Bounds on the magnetization of the extended Hubbard model of poly(2,5-cyclopentadienonylene vinylidene)

An infinite chain of C7H4O units is modelled by one π orbital on each of the sites A, B, C, D, E, G, L (carbon); F (carbonyl oxygen). Each cell's bonds, with the far end's cell offset in brackets, are of six types:
  α: A–B, C–D, with t = 2.6
  β: E–F, with t = 2.6
  γ: G–L, with t = 2.6
  δ: A–E, D–E, with t = 2.2
  ζ: B–C, with t = 2.2
  θ: D–G, G–A(1), with t = 2.2
Coordination numbers are 3 for A, D, E and G, 2 for B and C, and 1 for F and L.

  H = Σ_bonds [−t T_ij + V q_i q_j] + Σ_sites [(U/2) q_i² + ε q_i],

with T_ij = Σ_σ (c†_iσ c_jσ + h.c.) and q_i = n_i − 1. Here V = 2 and U = 8; ε = 0 on A, B, C, D, E, G and L; ε = −2.4 on F. Energies are in eV. There is n = 1 electron per site. Let m be twice the total Sᶻ per site, and e(m) the lowest energy per site at that m. How large can m be in a ground state, with and without a field term −b m?

Bounds are rounded outwards (lower ones down, upper ones up), the lines' intercepts down and trial values Φ up; a tiny safety margin can shift even round values. Percentages come from the printed numbers, and the percentage of saturation is rounded up.

Lower bounds come from Anderson's argument. In a symmetry-averaged state equivalent terms have equal means, so one cell of H − μ Σ q_i − 2bSᶻ has the same mean as any cluster operator h with the same total coefficient for each type of term. That mean is at least the lowest level of h over all particle numbers, or the sum of these if several clusters share h. The equivalent sites are A ~ D and B ~ C. The coefficients are optimized on the sites B0 C0 D0 E0 G0 (I) and D0 E0 F0 G0 L0 (II), and then on B0 C0 D0 E0 F0 G0 L0 and A0 B0 C0 D0 E0 G0 A1, in 11 s a point. Sites are named by position, so B1 is site B of cell 1. Upper bounds are from matrix-product states of bond dimension up to 56. The gap between the two is given relative to the energy 1.921 that the lowest trial state gains over uncorrelated sites, filled at random so as to minimize just the on-site terms. These have energy 0.

At m = 1/4, with sites numbered from 1 as listed, the coefficients on five sites, at μ = −0.01 and b = 1.67, round to
  h on I = −5.2 T_23 − 2.95 T_34 − 2.2 T_12 − 2.97 T_35 + 8.54 q_3² + 0.16 q_1² + 7.84 q_2² + 0.38 q_4² + 0.56 q_5² + 4 q_2 q_3 + 3.41 q_3 q_4 + 2 q_1 q_2 + 3.61 q_3 q_5 + 0.46 q_3 + 0.03 q_1 − 0.01 q_2 + 0.11 q_4 + 0.02 q_5 − 5.52 Sᶻ_3 − 2.34 Sᶻ_1 − 4.34 Sᶻ_2 − 0.08 Sᶻ_4 − 0.07 Sᶻ_5.
  h on II = −2.6 T_23 − 2.6 T_45 − 1.45 T_12 − 1.43 T_14 − 0.54 q_1² + 3.62 q_2² + 4 q_3² + 3.44 q_4² + 4 q_5² + 2 q_2 q_3 + 2 q_4 q_5 + 0.59 q_1 q_2 + 0.39 q_1 q_4 − 2.39 q_3 − 0.44 q_1 − 0.1 q_2 − 0.01 q_4 + 0.01 q_5 − 1.16 Sᶻ_1 − 3.26 Sᶻ_2 − 3.34 Sᶻ_3 − 3.27 Sᶻ_4 − 3.34 Sᶻ_5.
With 0, 1, 2, … electrons the lowest levels are about 29.89, 4.32, −7.25, −11.39, −11.757, −11.757, −11.758, −11.35, −7.04, 4.85, 31.11 on I; 22.43, 10.55, 0.28, −4.39, −7.64, −8.814, −8.71, −6.56, −3.25, 6.27, 16.57 on II. The proved minima give e ≥ [−11.7585 − 8.8137 + 1.67 × 2]/8 ≥ −2.155. A separate certificate, not shown, has less rounded coefficients, and its own minima over all particle numbers give −2.154.

At m = 7/8, the coefficients on five sites, at μ = −0.28 and b = 3.84, round to
  h on I = −5.2 T_23 − 1.76 T_34 − 2.2 T_12 − 1.53 T_35 + 7.82 q_3² − 0.55 q_1² + 8.55 q_2² + 1.38 q_4² + 1.51 q_5² + 4 q_2 q_3 + 5.87 q_3 q_4 + 2 q_1 q_2 + 6.43 q_3 q_5 + 0.68 q_3 + 0.27 q_1 + 0.29 q_2 + 0.42 q_4 + 0.47 q_5 − 8.15 Sᶻ_3 − 2.46 Sᶻ_1 − 12.9 Sᶻ_2 − 2.28 Sᶻ_4 − 2.01 Sᶻ_5.
  h on II = −2.6 T_23 − 2.6 T_45 − 2.64 T_12 − 2.87 T_14 + 0.18 q_1² + 2.62 q_2² + 4 q_3² + 2.49 q_4² + 4 q_5² + 2 q_2 q_3 + 2 q_4 q_5 − 1.87 q_1 q_2 − 2.43 q_1 q_4 − 2.12 q_3 − 0.12 q_1 − 0.14 q_2 − 0.19 q_4 + 0.28 q_5 − 7.21 Sᶻ_1 − 5.4 Sᶻ_2 − 7.68 Sᶻ_3 − 5.67 Sᶻ_4 − 7.68 Sᶻ_5.
The levels are about 34.88, 4.33, −10.09, −13.898, −13.908, −13.900, −13.35, −12.69, −7.76, 7.40, 39.14 on I; 15.28, 2.32, −8.58, −13.46, −16.46, −16.820, −16.816, −14.44, −10.20, −0.59, 10.70 on II. The proved minima give e ≥ [−13.9081 − 16.8201 + 3.84 × 7]/8 ≥ −0.482. A separate certificate with less rounded coefficients gives −0.480.

The table's other lower bounds, including all those on 7 sites, come from separate certificates that are not shown. Unless stated otherwise, what follows uses the better lower bound in each row. Full polarization is m = 1. Each certificate holds at every m, as a line of slope b below e(m).
m | lower bound, 5 sites | lower bound, 7 sites | upper bound | gap | the better bound's line
0 | −2.351 | −2.155 | −1.921 | 12% | −2.155
1/4 | −2.154 | −1.992 | −1.770 | 12% | −2.382 + 1.558m
1/2 | −1.708 | −1.560 | −1.340 | 11% | −2.559 + 1.997m
5/8 | −1.433 | −1.252 | −1.084 | 8.7% | −3.037 + 2.856m
3/4 | −0.960 | −0.863 | −0.761 | 5.3% | −3.357 + 3.325m
7/8 | −0.480 | −0.432 | −0.390 | 2.2% | −3.451 + 3.45m
The fully polarized state is a single product state, with e(1) = 0 exactly.

Without a field, no line may lie above a trial energy at the ground state's m. Here the state with m = 0 reaches −1.921, so m ≤ (−1.921 + 2.382)/1.558 ≤ 0.30. That is 30% of saturation at most. By convexity and spin reversal e(0) is the minimum, so full polarization costs at least 0.000 + 1.921 = 1.921 and at most 0.000 + 2.155 = 2.155 eV per site. To beat the state with m = 7/8, saturation needs b ≥ (0.000 + 0.390)/0.125 ≥ 3.120.

In a field, m minimizes e − bm. A line a + sm and a trial value Φ of e − bm then require a + (s − b)m ≤ Φ.
  At b = 0.7 the state with m = 1/4 reaches −1.945, so m ≤ (−1.945 + 2.559)/(1.997 − 0.7) ≤ 0.48.
  At b = 1.4 the state with m = 1/4 reaches −2.120, so m ≤ (−2.120 + 3.037)/(2.856 − 1.4) ≤ 0.63.
  At b = 2.1 the state with m = 5/8 reaches −2.396, so m ≥ (−2.396 + 2.155)/(0 − 2.1) ≥ 0.11 and m ≤ (−2.396 + 3.451)/(3.45 − 2.1) ≤ 0.79.
  At b = 2.8 the state with m = 3/4 reaches −2.861, so m ≥ (−2.861 + 2.382)/(1.558 − 2.8) ≥ 0.38 and m ≤ (−2.861 + 3.451)/(3.45 − 2.8) ≤ 0.91.

Convexity also brackets the field that holds a given m between chords (lower limits under 0.01 are left out):
  m = 1/4: b ≤ (−1.084 + 1.992)/0.375 ≤ 2.43
  m = 1/2: b ≥ (−1.560 + 1.770)/0.25 ≥ 0.84 and b ≤ (−0.390 + 1.560)/0.375 ≤ 3.12
  m = 5/8: b ≥ (−1.252 + 1.770)/0.375 ≥ 1.38 and b ≤ (0.000 + 1.252)/0.375 ≤ 3.34
  m = 3/4: b ≥ (−0.863 + 1.340)/0.25 ≥ 1.90 and b ≤ (0.000 + 0.863)/0.25 ≤ 3.46
  m = 7/8: b ≥ (−0.432 + 0.761)/0.125 ≥ 2.63 and b ≤ (0.000 + 0.432)/0.125 ≤ 3.46